Intermediate Hamiltonians for the isochrone potential in two dimensions

In the continuum in two dimensions, H = −½∇² + V(r) (ħ = 1, unit mass), with V(r) = −4/(1 + √(1 + r²)). Bound the lowest level E with m = 0 and with |m| = 1, by splitting off a solvable Coulomb Hamiltonian H₀ and projecting the rest on N functions. Errors, in brackets, are relative to the binding energy.

Bounds are rounded outwards (lower ones down, upper ones up), and the Sturmians' κ and Z in the safe direction. Errors come from the printed numbers.

Write H = H₀ + W with W > 0. By Cauchy–Schwarz, W ≥ Σ|i⟩(B⁻¹)ᵢⱼ⟨j| for any N functions, where Bᵢⱼ = ⟨i|1/W|j⟩. Bazley takes H₀'s lowest eigenstates, so the levels are bounded below by those of an N×N matrix, but capped at the first level of H₀ that is left out. Ritz's upper bound uses ⟨i|W|j⟩ in place of B⁻¹. Integrals and eigenvalues are enclosed in interval arithmetic, and errors are measured from the middle of a validated node count's interval. The tables give that matrix's lowest eigenvalue, the cap, and the resulting bounds.

For m = 0, −1.31208810 < E < −1.31208809, and the next level is between −0.6602 and −0.6601. The base potential −4.2/r leaves W = 4.2/r − 4/(1 + √(1 + r²)). H₀'s levels begin −35.28, −3.92 and −1.4112, and its first two reduced radial functions are √r e^(−42r/5) and (1 − 28r/5)√r e^(−14r/5). In the first, ⟨1/W⟩ ≈ 0.0310171, whose inverse 32.2403 replaces ⟨W⟩ ≈ 68.5703. For N = 2, with normalized functions, B ≈ [[0.0310171, −0.0120854], [−0.0120854, 0.328255]] and B⁻¹ ≈ [[32.7095, 1.20427], [1.20427, 3.09075]].
N | matrix's lowest | cap | lower | Ritz | lower, next level
1 | −3.040 | −3.92 | −3.92 (199%) | 33.3 (2640%) | −3.92 (494%)
2 | −3.186 | −1.4112 | −3.19 (143%) | −0.84 (36%) | −1.412 (114%)
3 | −3.183 | −0.72 | −3.19 (143%) | −1.219 (7.1%) | −0.926 (40%)
4 | −3.181 | −98/225 | −3.19 (143%) | −1.221 (6.9%) | −0.919 (39%)
6 | −3.179 | −882/4225 | −3.18 (142%) | −1.222 (6.9%) | −0.917 (39%)
The cap sets the lower bound on E at N = 1.

Bound Coulomb states are not complete, but the Sturmians Sₙ, which are √r e^(−κr) times Laguerre polynomials orthonormal in the weight 1/r, are. With a base −Z/r, they make H₀ + ½κ² diagonal, with entries κ(n + 0.5) − Z for n = 0, 1, …. Projecting W on Sₙ/r then proves E ≥ −½κ² if that diagonal plus B⁻¹ is positive, and no omitted entry is negative. Any Z ≥ 4 keeps W positive, and Z is taken about as large as the omitted entries allow. The Ritz column uses its own κ, at which −½κ² is its result. For N = 1, κ = 2.8 and Z = 4.2 give the entries −2.8 and 0, and B⁻¹ ≈ 3.82497 lifts the first to 1.0. For N = 2, κ = 1.68 and Z = 4.2 give the entries −3.36, −1.68 and 0. Then B ≈ [[0.279557, −0.0470101], [−0.0470101, 0.380832]], and the sum [[0.292914, 0.450918], [0.450918, 1.00149]] has determinant 0.090.
N | κ | Z | lower | Sturmian Ritz | time
1 | 2.8 | 4.2 | −3.92 (199%) | −0.87 (34%) | 0.1 s
2 | 1.68 | 4.2 | −1.412 (7.6%) | −1.280 (2.4%) | 0.3 s
3 | 1.6199325 | 5.6 | −1.3120907 (0.00020%) | −1.3120817 (0.00049%) | 0.4 s
From below, two Sturmians beat the best result with six bound states.

For |m| = 1, −0.86078757 < E < −0.86078756, and the next level is between −0.48747 and −0.48746. With the base −4.2/r, H₀'s levels begin −3.92, −1.4112 and −0.72, and its first two reduced radial functions are r^(3/2) e^(−14r/5) and (1 − 28r/25)r^(3/2) e^(−42r/25). In the first, ⟨1/W⟩ ≈ 0.268628, whose inverse 3.72262 replaces ⟨W⟩ ≈ 6.05436. For N = 2, with normalized functions, B ≈ [[0.2686278, −0.1627109], [−0.1627109, 1.422445]] and B⁻¹ ≈ [[3.99975, 0.457524], [0.457524, 0.755350]].
N | matrix's lowest | cap | lower | Ritz | lower, next level
1 | −0.1974 | −1.4112 | −1.412 (64%) | 2.14 (349%) | −1.412 (190%)
2 | −0.8751 | −0.72 | −0.876 (1.8%) | −0.834 (3.1%) | −0.720 (48%)
3 | −0.86757 | −98/225 | −0.8676 (0.79%) | −0.8570 (0.44%) | −0.502 (3.0%)
4 | −0.86618 | −882/3025 | −0.8662 (0.63%) | −0.8580 (0.32%) | −0.4947 (1.5%)
6 | −0.86540 | −0.1568 | −0.8654 (0.54%) | −0.8583 (0.29%) | −0.4923 (0.99%)
The cap sets the lower bound on E at N = 1.

The deeper base −9.8/r, tuned for N = 6, has the levels −4802/225, −7.6832 and −3.92. In its lowest state, ⟨1/W⟩ ≈ 0.0337711, whose inverse 29.6111 replaces ⟨W⟩ ≈ 40.7372. For N = 2, with normalized functions, B ≈ [[0.03377110, −0.01379272], [−0.01379272, 0.1133352]] and B⁻¹ ≈ [[31.1599, 3.79211], [3.79211, 9.28488]].
N | matrix's lowest | cap | lower | Ritz | lower, next level
1 | 8.269 | −7.6832 | −7.69 (793%) | 19.4 (2350%) | −7.69 (1480%)
2 | 0.1190 | −3.92 | −3.92 (355%) | 0.64 (174%) | −3.92 (704%)
3 | −0.7674 | −4802/2025 | −2.38 (176%) | −0.708 (18%) | −2.38 (388%)
4 | −0.85859 | −4802/3025 | −1.588 (84%) | −0.8552 (0.65%) | −1.59 (226%)
6 | −0.861123 | −4802/5625 | −0.86113 (0.040%) | −0.86048 (0.036%) | −0.854 (75%)
The cap sets the lower bound on E at N = 1, 2, 3 and 4.

With Sturmians, the entries are κ(n + 1.5) − Z. For N = 1, κ = 1.68 and Z = 4.2 give the entries −1.68 and 0, and B⁻¹ ≈ 2.65108 lifts the first to 0.97. For N = 2, κ = 1.312131 and Z = 4.59 give the entries −2.6218035, −1.3096725 and 0.0024585. Then B ≈ [[0.358992422, −0.0839432399], [−0.0839432399, 0.449315132]], and the sum [[0.2910180, 0.5441875], [0.5441875, 1.017605]] has determinant 1.3×10⁻⁶.
N | κ | Z | lower | Sturmian Ritz | time
1 | 1.68 | 4.2 | −1.412 (64%) | −0.696 (19%) | 0.1 s
2 | 1.312131 | 4.59 | −0.860844 (0.0066%) | −0.8555 (0.61%) | 0.4 s
3 | 1.3120899 | 5.9 | −0.8607900 (0.00028%) | −0.860707 (0.0094%) | 0.6 s
From below, two Sturmians beat the best result with six bound states.